Closed-form bounds for a C₂₄H₁₈ hydrocarbon with four hexagons in the Hubbard model

The molecule is C₂₄H₁₈, with the SMILES C=Cc1ccc(C=Cc2ccc3cc4ccccc4cc3c2)cc1. Its 24 carbons, numbered in that order, have one π orbital each, and the 27 bonds are 1–2–…–22, 23–24, 3–24, 6–23, 9–22, 12–21 and 14–19. The Hamiltonian is H = −t Σ hᵢⱼ + U Σ nᵢ↑nᵢ↓, where hᵢⱼ = Σσ (c†ᵢσ cⱼσ + h.c.) hops along a bond. Here t = 1 and U = 4, so energies are in units of t.

We bracket E₀, the lowest energy of this finite lattice model with 24 π electrons, from the bond graph and its spectrum. Working figures are rounded, while bounds come from interval arithmetic.

Bounds are rounded outwards (lower ones down, upper ones up), and working figures to the nearest. Gaps and percentages come from the printed bounds, and a percentage after “at least” is rounded down.

The graph is bipartite, with the 12 atoms 1, 3, 5, 7, 9, 11, 13, 15, 17, 19, 21 and 23 on one sublattice and 12 on the other, so by Lieb's theorem the ground state has spin 0. Its adjacency matrix A has no zero eigenvalues, and the eigenvalues are ±x, where y = x² solves y¹² − 27y¹¹ + 314y¹⁰ − … + 64 = 0. So x = 2.43372, 2.23039, 2.07047, 1.73943, 1.50872, 1.41421, 1.15362, 1 (twice), 0.87445, 0.54411 and 0.34943. Dropping the repulsion gives E₀ ≥ −2Σx ≥ −32.638.

At half filling the repulsion equals 2Σ(nᵢ − 1)². Shared equally among each atom's bonds, it leaves 27 dimers, whose lowest states are singlets at w/2 − √(w²/4 + 4), with w the mean of 4/degree over the two ends.

degrees | bonds | w | energy ≥
1 and 2 | 1 | 3 | −1.0000
2 and 2 | 7 | 2 | −1.2361
2 and 3 | 17 | 5/3 | −1.3334
3 and 3 | 2 | 4/3 | −1.4416

These add up to −35.2037, worse than dropping the repulsion. Give each atom all of its repulsion and half of each hop. Its d neighbours act as one orbital with hopping √d/2, so that star's lowest energy is 1 − √(1 + d). With one of degree 1, 16 of degree 2 and seven of degree 3, E₀ ≥ −0.4143 − 16×0.7321 − 7×1.0000 = −19.1279.

Langer and Mattis's bound splits H − 24 by spin, into two copies of Tσ + Σsᵢ(nᵢσ − ½), where Tσ is one spin's hopping and sᵢ = 2nᵢ,−σ − 1 = ±1 is conserved. With s the diagonal matrix of those signs, each is at least −½tr√(A² + 1 − (As + sA)). Changing sign on one sublattice reverses only the last term, so by concavity it can be dropped:
E₀ ≥ 24 − tr√(A² + 1) ≈ 24 − 2(2.63116 + 2.44431 + 2.29931 + 2.00639 + 1.81004 + 1.73205 + 1.52671 + 2×1.41421 + 1.32841 + 1.13844 + 1.05929) = −17.60906, and the certified bound is E₀ ≥ −17.610.

For upper bounds, let the two spins fill the negative levels of −A with opposite staggered potentials ±Δ. At Δ = 1.5, with ω = √(x² + Δ²), each eigenvalue ±x contributes −x²/ω to the hopping energy and Δ/ω to the total staggered moment.

x | eigenvalues | ω | x²/ω | Δ/ω
2.43372 | 2 | 2.859 | 2.072 | 0.525
2.23039 | 2 | 2.688 | 1.851 | 0.558
2.07047 | 2 | 2.557 | 1.677 | 0.587
1.73943 | 2 | 2.297 | 1.317 | 0.653
1.50872 | 2 | 2.127 | 1.070 | 0.705
1.41421 | 2 | 2.062 | 0.970 | 0.727
1.15362 | 2 | 1.892 | 0.703 | 0.793
1.00000 | 4 | 1.803 | 0.555 | 0.832
0.87445 | 2 | 1.736 | 0.440 | 0.864
0.54411 | 2 | 1.596 | 0.185 | 0.940
0.34943 | 2 | 1.540 | 0.079 | 0.974

The hopping energy is −22.948, and the moment per atom is m = 0.7492. Each atom's double occupancy is (1 − mᵢ²)/4, and uneven moments only lower the total, so this spin-density wave's repulsion is at most 24(1 − m²) ≈ 10.529, and E₀ ≤ −12.418. A self-consistent unrestricted determinant reaches −12.470, with |n↑ − n↓| = 0.87 (1), 0.78 (7, 8, 13, 20, 22), 0.77 (2, 4, 5, 10, 11, 15, 18, 23, 24), 0.76 (16, 17), 0.68 (3) and 0.67 (6, 9, 12, 14, 19, 21) on the atoms in brackets.

A product of singlets puts the six-electron ground state on the hexagons {3, 4, 5, 6, 23, 24}, {9, 10, 11, 12, 21, 22} and {14, 15, 16, 17, 18, 19} (at most −3.6687 each) and the two-electron one on 1–2 and 7–8 (2 − √8 = −0.8284 each), and leaves one electron on each of atoms 13 and 20. The other seven bonds average to zero, so E₀ ≤ −12.662.

With the product of singlets, −17.610 ≤ E₀ ≤ −12.662, a gap of 39% of that state's binding energy from separate atoms. A matrix-product state of bond dimension 200 reaches −15.271, so at least 52% of that gap is on the upper side. Redoing the closed-form constructions at other U, with Δ retuned (to 0, the free determinant, for U ≤ 2), gives:

U | E₀ ≥ | ≤ spin-density wave | ≤ product of singlets | gap to the best of these
0.5 | −29.823 | −29.637 | −25.356 | 0.63%
1 | −27.359 | −26.637 | −22.926 | 2.7%
2 | −23.299 | −20.637 | −18.700 | 13%
8 | −11.394 | −6.598 | −7.088 | 61%
16 | −6.403 | −3.355 | −3.673 | 74%